Boundary terms in a cluster bound for the two-orbital Kanamori model on the chain at n = 9/5

Spin-½ electrons move on an infinite one-dimensional lattice. Each site i also has a second orbital, labelled i′. The bonds are j–(j+1). Each site has two bonds.

  H = Σ_bonds [−t T_ij − t′ T_i′j′] + Σ_sites [U d_i + U₂ d_i′ + U′ n_i n_i′ − J_H(2 S_i·S_i′ + (1/2) n_i n_i′ − P_ii′)],

with T_ij = Σ_σ (c†_iσ c_jσ + h.c.), n_i = n_i↑ + n_i↓, d_i = n_i↑ n_i↓, S_i the spin at i and P_ij = c†_i↑ c†_i↓ c_j↓ c_j↑ + h.c. Here t = 1, t′ = 0.5, U = 2, U₂ = 2, U′ = 1 and J_H = 0.5. There are n = 9/5 electrons per site, and e is the ground-state energy per site.

Take 3 consecutive sites, numbered 1 to 3. Which equalities between the means of equivalent operators raise its lower bound on e most, starting from equal weights?

Bounds are rounded outwards (lower ones down, upper ones up). Gaps and percentages come from the printed numbers.

Averaging a ground state over the lattice's symmetries keeps its energy and gives equivalent terms equal means. So if a cluster operator h has the same total coefficient, for each type of term, as one cell of H − μ Σ (n_i + n_i′), then e − 1.8μ = ⟨h⟩, which is at least the lowest level λ of h over all sectors of particle number and Sᶻ. Each bound has its own best μ, and a cluster's means refer to a mixture of the lowest states of h with the right density. The cluster has the bonds 12 23. Equal weights give
  h = −0.5(T_12 + T_23) − 0.25(T_1′2′ + T_2′3′) + (2/3)(d_1 + d_1′ + d_2 + d_2′ + d_3 + d_3′) + 0.25(n_1 n_1′ + n_2 n_2′ + n_3 n_3′) − (1/3)(S_1·S_1′ + S_2·S_2′ + S_3·S_3′) + (1/6)(P_11′ + P_22′ + P_33′) − μ[(1/3)(n_1 + n_1′ + n_2 + n_2′ + n_3 + n_3′)],
and e ≥ −1.0068 at μ ≈ 1.06. The largest sector has 400 states. Some of the means that should agree are (uncertified)
  d_1 0.075, d_2 0.174;
  d_1′ 0.095, d_2′ 0.130;
  n_1 n_1′ 0.717, n_2 n_2′ 0.871;
  S_1·S_1′ 0.078, S_2·S_2′ 0.046;
  n_1 0.734, n_2 0.935;
  n_1′ 1.014, n_2′ 0.969.

Upper bounds come from trial states. Uncorrelated sites, filled at random so as to minimize just the on-site terms, have energy 0.4. A Hartree–Fock state in a doubled cell (local spins up to 0.40 per orbital, hardly any net spin) gives e ≤ −0.5504. Matrix-product states of bond dimension 16, 40 and 100 give e ≤ −0.6082, −0.6604 and −0.6933. A gap is the distance from a lower bound to −0.6933, relative to the energy 0.4 + 0.6933 = 1.0933 gained over the uncorrelated sites.

If operators F and G are equivalent in the lattice, a multiple of F − G may be added to h, and the best one forces ⟨F⟩ = ⟨G⟩. Below, operators are averaged over the permutations generated by (1 3). We write X_ij = Σ_σ (c†_iσ c_jσ + h.c.) n_i,−σ and S_ij = ½ c†_i σ c_j + h.c. (σ being the Pauli matrices). For the five types of operator whose means disagree most, among simple ones on up to three orbitals, imposing just the most violated relation gives
  n_2 T_1′2′ − n_1 T_1′2′, with mean 0.247: e ≥ −1.0017;
  n_1′ n_2 − n_1 n_2′, with mean 0.231: e ≥ −1.0033;
  n_2 − n_1, with mean 0.201: e ≥ −1.0016;
  X_21 − X_12, with mean 0.180: e ≥ −1.0017;
  n_2 n_2′ − n_1 n_1′, with mean 0.154: e ≥ −0.9998.
Each step below makes such trials and keeps the best, reoptimizing all coefficients.
step | F | G | ⟨F⟩, ⟨G⟩ before | both after | lower bound | its rise as a share of the starting gap
1 | n_2 n_2′ | n_1 n_1′ | 0.871, 0.717 | 0.766 | −0.9998 | 2.2%
2 | n_1′ n_2 | n_1 n_2′ | 0.919, 0.736 | 0.825 | −0.9990 | 0.3%
3 | n_1 d_2 | n_2 d_1 | 0.071, 0.026 | 0.027 | −0.9827 | 5.2%
4 | n_1′ d_2′ | n_2′ d_1′ | 0.065, 0.015 | 0.032 | −0.9652 | 5.6%
5 | n_2′ S_1·S_1′ | n_1′ S_2·S_2′ | 0.066, 0.039 | 0.054 | −0.9582 | 2.2%
6 | P_22′ | P_11′ | −0.013, −0.043 | −0.020 | −0.9547 | 1.1%
7 | S_2′·S_12 | S_1′·S_12 | 0.013, −0.006 | 0.009 | −0.9512 | 1.1%
8 | n_1′ n_2 n_2′ | n_1 n_1′ n_2′ | 0.582, 0.560 | 0.582 | −0.9487 | 0.8%
9 | n_1′ | n_2′ | 0.914, 0.898 | 0.905 | −0.9459 | 0.9%

At step 3 the largest mismatch, 0.053 between d_2 T_1′2′ and d_1 T_1′2′, would have gained 0.0063, against 0.0163 for the one kept. Steps 2, 3, 4, 5, 7 and 8 bring in operators that h did not contain. Rounded to three decimals, the final certificate, at μ = 1.21, adds to h
  0.123(n_2 n_2′ − n_1 n_1′) − 0.21(n_1′ n_2 − n_1 n_2′) + 0.985(n_1 d_2 − n_2 d_1) + 0.876(n_1′ d_2′ − n_2′ d_1′) + 0.653(n_2′ S_1·S_1′ − n_1′ S_2·S_2′) + 0.157(P_22′ − P_11′) + 0.373(S_2′·S_12 − S_1′·S_12) + 0.208(n_1′ n_2 n_2′ − n_1 n_1′ n_2′) + 0.345(n_1′ − n_2′).
With 0, 1, 2, … electrons the lowest levels are about 0.00, −1.11, −2.04, −2.66, −3.096, −3.124, −3.124, −3.06, −2.95, −2.66, −2.17, −0.43, 2.16. The proved minimum gives e ≥ −3.1241 + 1.21 × 1.8 = −0.9461. A separate certificate, not shown, has less rounded coefficients, and its own minimum over all particle numbers gives −0.9459.

Optimizing the weights of H's terms imposes 7 relations and gives −0.9607. Whole families (on any orbitals, primed or not), with Y_ij = Σ_σ (c†_iσ c_jσ + h.c.)(n_i,−σ − n_j,−σ)² and R_kij = c†_k↑ c†_k↓ (c_i↓ c_j↑ + c_j↓ c_i↑) + h.c., add to that:
family | more relations | lower bound | share of that gap closed
+ X_ij | 6 | −0.9450 | 5.9%
+ n_i d_j | 6 | −0.9494 | 4.2%
+ S_k·S_ij | 6 | −0.9523 | 3.1%
+ n_k S_i·S_j | 6 | −0.9555 | 1.9%
+ d_k S_i·S_j | 6 | −0.9566 | 1.5%
+ S_i·S_j | 1 | −0.9602 | 0.2%
+ n_k T_ij | 6 | −0.9606 | 0.04%
+ d_i d_j | 2 | −0.9606 | 0.04%
+ the families on up to two orbitals together | 21 | −0.9444 | 6.1%
+ the families on up to three orbitals together | 59 | −0.9378 | 8.6%
The single families' largest mismatches at the optimized weights are X_1′2′ 0.553 against X_2′1′ 0.494; n_1′ d_2′ 0.035 against n_2′ d_1′ 0.022; S_2′·S_12 0.014 against S_1′·S_12 −0.007; n_1 S_1′·S_2 −0.049 against n_2 S_1·S_2′ −0.066; d_1 S_1′·S_2 0.002 against d_2 S_1·S_2′ −0.003; S_1′·S_2 −0.058 against S_1·S_2′ −0.069; n_1′ T_12 1.199 against n_2′ T_12 1.192; d_1 d_1′ 0.008 against d_2 d_2′ 0.007.
The families d_k T_ij, R_kij, P_ij, n_k n_i n_j, n_i n_j, T_ij and Y_ij, with 20 relations in all, gain next to nothing alone and have no row. The last row took 2 s from a warm start, and the nine chosen relations reach 88% of its gain over their starting point.

The gap 0.2445 of the best bound splits among the terms of H by the difference of their uncertified means:
term | coefficient per site | mean in the bound | in the best trial state | part of the gap
d_i | 2 | 0.135 | 0.131 | −0.008
d_i′ | 2 | 0.101 | 0.079 | −0.044
n_i n_i′ | 0.75 | 0.764 | 0.777 | 0.010
S_i·S_i′ | −1 | 0.056 | 0.074 | −0.018
P_ii′ | 0.5 | −0.019 | −0.016 | 0.002
T_ij | −1 | 1.319 | 1.132 | 0.187
T_i′j′ | −0.5 | 1.196 | 0.964 | 0.116

Result: −0.9378 ≤ e ≤ −0.6933, a gap of 22%. The lower bound comes from adding the families on up to three orbitals together, by a separate certificate that is not shown. The best mean-field energy found, −0.5504, is too high by 0.1429 to 0.3874.